Temple's bound with a proved gap for a 12-site piece of the triangular lattice in the Hubbard model

The sites, with one orbital each, lie on a triangular grid:

   1   2       3
 4   5   6   7   8
       9      10
        11  12

The 18 nearest-neighbour bonds are 1–2, 4–5–6–7–8, 11–12, 1–4, 1–5, 2–5, 2–6, 3–7, 3–8, 5–9, 6–9, 7–10, 8–10, 9–11 and 10–12. The Hamiltonian is H = −t Σ hᵢⱼ + U Σ nᵢ↑nᵢ↓, where hᵢⱼ = Σσ (c†ᵢσ cⱼσ + h.c.) hops along a bond. Here t = 1 and U = 2, so energies are in units of t.

With five electrons and total spin 1/2, this finite lattice model has 8,580 multiplets, with energies E₀ ≤ E₁ ≤ …. We bound E₀ from both sides, using only products of the Hamiltonian with vectors.

Bounds are rounded outwards: lower ones (including Temple's ρ) down, and upper ones (the mean energies) up. Differences and percentages come from the printed numbers.

Temple's inequality says that a state with mean energy m and variance σ² gives E₀ ≥ m − σ²/(ρ − m), provided that m < ρ ≤ E₁. It follows from ⟨(H − E₀)(H − ρ)⟩ ≥ 0. A Ritz value for E₁ is an upper bound, so it can't serve as ρ. But the repulsion is positive, so no level Eⱼ falls as U grows, and at U = 0 all are known. The one-electron levels are −3.3688, −2.6516, −1.4924, −1.0277, −0.3081, 0.1614, 0.6660, 1, 1.3009, 1.6811, 1.7996 and 2.2395. Listing their occupations from the lowest up, the free doublets begin:

level | occupations | energy
E₀ | 221 | −13.5332
E₁ | 2201 | −13.0685
E₂ | 212 | −12.3740
E₃ | 22001 | −12.3489
E₄–E₅ | 2111 | −11.9093

The free E₁ gives ρ = −13.069, but at U = 2 the best trial state has m = −12.7092417, which is above it. So start from E₂ ≥ −12.374 and raise U in steps, with the start and the steps planned from the numerical low spectrum up to the final U. Eⱼ ≥ x means that at most j levels lie below x, so finding i of them in a window under x leaves at most j − i below the window, there and at all larger U. Residuals verify each value to 10⁻⁴ (0.07 s in all, without the planning).

U | known | eigenvalues found below that | conclusion
1.4 | E₂ ≥ −12.374 | −12.3845 | E₁ ≥ −12.385

So ρ = −12.385 is valid at U = 2. The trial states are Lanczos vectors grown from the free ground doublet, which has Σ⟨nᵢ↑nᵢ↓⟩ = 2×0.035 + 0.033 + 0.029 + 0.012 + 0.098 + 0.097 + 0.076 + 0.030 + 0.046 + 0.006 + 0.010 = 0.507, and so m ≈ −13.5332 + 2×0.507. The tridiagonal matrix begins with −12.52, −3.99, −3.14, 0.78, −3.31 on its diagonal and 1.22, 2.38, 5.53, 5.02 beside it. Lehmann's bound is Temple's for the vector of the same Krylov space that makes it highest. Widths are shares of the 0.191 that m gains in all.

Lanczos steps | m ≥ E₀ | σ² | ρ − m | Temple | width | Lehmann | width
0 | −12.518 | 1.48 | 0.133 | −23.7 | 5854% | −23.7 | 5854%
1 | −12.689 | 0.109 | 0.304 | −13.05 | 189% | −13.03 | 179%
2 | −12.701 | 0.0417 | 0.316 | −12.84 | 73% | −12.795 | 49%
3 | −12.706 | 0.0104 | 0.321 | −12.739 | 17% | −12.730 | 13%
4 | −12.7075 | 0.00502 | 0.3225 | −12.724 | 8.6% | −12.7167 | 4.8%
6 | −12.7086 | 0.00160 | 0.3236 | −12.7136 | 2.6% | −12.7108 | 1.2%
8 | −12.70899 | 0.000662 | 0.32399 | −12.7111 | 1.1% | −12.70970 | 0.37%
10 | −12.70915 | 0.000328 | 0.32415 | −12.7102 | 0.55% | −12.70943 | 0.15%
12 | −12.709223 | 0.0000963 | 0.324223 | −12.70953 | 0.16% | −12.709319 | 0.050%
15 | −12.7092417 | 0.0000092 | 0.3242417 | −12.709271 | 0.015% | −12.709255 | 0.0070%

Taking E₀ ≈ −12.7092417, after one step the upper bound is off by 0.020 and Temple's by 0.34. The inequality allows the admixed states to sit at ρ, 0.324 above E₀, while their typical excitation energy σ²/(m − E₀) is 0.109/0.020 ≈ 5.5. The numerical E₁ ≈ −12.149 in place of ρ would narrow Temple's last bracket by a factor of 1.73. Temple's last bound is −12.709271, and Lehmann's best gives −12.709255 ≤ E₀ ≤ −12.7092417. This doublet is nondegenerate, with the next at least 0.3242417 higher.